Linear He₃⁵⁺ along a magnetic field of 1.2e9 T

Nuclei of charges 2, 2 and 2 are fixed on the z axis at −0.5, 0 and 0.5, at distances r₁, r₂ and r₃ from the electron. In atomic units the nonrelativistic electron has H = ½(p + A)² − 2500 − 2/r₁ − 2/r₂ − 2/r₃, with A = 2500(−y, x, 0), so B = 5000, and the lowest Landau level is at 0. In the 3D continuum, enclose E, the lowest level with L_z = −1.

Bounds, including those on constants and percentages, are rounded outwards (lower ones down, upper ones up), as are the least and greatest depths. Gaps and percentages come from the printed numbers.

A share 0.042 of p²/2 holds the united charge's level n = 2 at −4.5/0.042, and lowers the Landau level by 5000(1 − √0.958) ≈ 106, so E ≥ −214.

The Landau level n costs 5000n. Let Vₙ(z) be the attraction's element between levels 0 and n. A unit charge at the origin has V₀ = 50·[(1 − 2ζ²)g + 2ζ]/2, with ζ = 50·|z| and g = √π exp(ζ²) erfc ζ. That peaks at ½√(2500π) ≤ 44.4, where (Vₙ/V₀)² = 1/8, 3/64 and 25/1024 for n = 1, 2, 3, and falls as 1/|z| − 0.0004/|z|³. On n ≥ 1, a computed matrix norm gives 1/r ≤ 0.73n√B, so the attraction uses at most 6·0.73/√5000 ≤ 0.062 of those levels' cost. Completing the square on them puts E between the lowest levels of the 1D wells V₀ (of all the nuclei) and
  W = V₀ + Y/0.938,  Y = Σ Vₙχₙ over all n ≥ 1.
Freezing z gives χₙ = Vₙ/(5000n), and Schur's test allows the smoothed χₙ = (5000n + ½p_z²)⁻¹Vₙ. The table's Y is summed from unrounded Vₙ.
z | axial attraction | V₀ | V₁ | V₂ | frozen Y | smoothed Y
0 | ∞ | 96.6 | 31.3 | 19 | 0.26 | 0.19
0.25 | 18.7 | 18.6 | 0.0717 | 8.0e-4 | 1.0e-6 | 1.0e-6
0.5 | ∞ | 94.6 | 31.3 | 19 | 0.26 | 0.19
0.5075 | 273 | 87.1 | 24.7 | 13 | 0.15 | 0.13
0.515 | 139 | 75.2 | 16.4 | 7.2 | 0.060 | 0.062
0.53 | 72.4 | 56.0 | 7.03 | 2.0 | 0.010 | 0.013
0.56 | 38.8 | 35.8 | 1.76 | 0.23 | 6.3e-4 | 7.9e-4
0.65 | 18.1 | 17.9 | 0.158 | 0.0046 | 5.0e-6 | 5.2e-6
1.1 | 6.40 | 6.40 | 0.00317 | 5.6e-6 | 2.0e-9 | 2.0e-9

The nodes of u″ = −q²u, q² = 2(depth + ε), count the levels below ε. Take ε = −45.2 with the frozen W's greatest depth in each step, and ε = −27.5 with V₀'s least. Start from u′(0) = 0, by symmetry, and carry q and u′/u unrounded.
z | greatest | q | final u′/u | least | q | final u′/u
0 to 0.02 | 96.9 | 10.2 | −2.10 | 70 | 9.22 | −1.72
0.02 to 0.03 | 70.2 | 7.07 | −2.65 | 58.2 | 7.84 | −2.38
0.03 to 0.05 | 58.4 | 5.14 | −3.36 | 43.2 | 5.60 | −3.16
0.05 to 0.09 | 43.4 | 1.90i | −3.72 | 29.4 | 1.95 | −3.79
0.09 to 0.2 | 29.5 | 5.60i | −1.01 | 19.3 | 4.05i | −3.44
0.2 to 0.39 | 25.1 | 6.34i | 4.94 | 18.5 | 4.24i | −1.33
0.39 to 0.46 | 48.1 | 2.41 | 3.36 | 24.9 | 2.28i | −1.07
0.46 to 0.49 | 83.6 | 8.76 | 0.906 | 47.9 | 6.39 | −2.38
0.49 to 0.52 | 94.9 | 9.97 | −2.11 | 67.8 | 8.98 | −5.25
0.52 to 0.57 | 68 | 6.75 | −5.03 | 31.9 | 2.97 | −7.74
Beyond 0.57 the depths 32 and 0 add a node if u′/u < −5.14 and −7.42. With 0 and 1 nodes in z > 0, −45.2 ≤ E ≤ −27.5.

With fine steps, and χ₁ to χ_N smoothed and used in the trial f(z)(|0⟩ + Σχₙ|n⟩):
N | lower | upper | gap/binding | seconds
0 | −34.702 | −34.676 | 0.075% | 0.7
1 | −34.6990 | −34.6918 | 0.021% | 0.8
3 | −34.6986 | −34.6945 | 0.012% | 0.8
10 | −34.6986 | −34.6950 | 0.010% | 0.8
40 | −34.6986 | −34.6950 | 0.010% | 0.8
Relative gaps use the electron's binding energy at the best upper bound, 34.695, or about 944 eV. The adiabatic approximation, which keeps V₀ alone, has its level between −34.6788 and −34.6768. So the fine steps account for a gap of at most 0.0058%, and that approximation misses between 0.046% and 0.063% of the binding. The binding energy is overstated 6.2 times by the shared kinetic energy.

The adiabatic state has ⟨V₀⟩ ≈ 40.2 and √⟨z²⟩ ≈ 0.301 (uncertified), and rms distance from the axis √(4/5000) ≈ 0.0283.

At spacing R the nuclei repel with 10/R:
R | E from | to | total from | to
0.125 | −69.522 | −69.514 | 10.478 | 10.486
0.25 | −49.481 | −49.475 | −9.481 | −9.475
0.375 | −39.895 | −39.890 | −13.229 | −13.223
0.5 | −34.699 | −34.695 | −14.699 | −14.695
0.75 | −29.979 | −29.974 | −16.646 | −16.640
1 | −28.250 | −28.246 | −18.250 | −18.246
2 | −26.162 | −26.157 | −21.162 | −21.157
These points don't bracket a minimum. A lone He⁺ with L_z = −1 has its lowest level between −24.152 and −24.149, below every total here.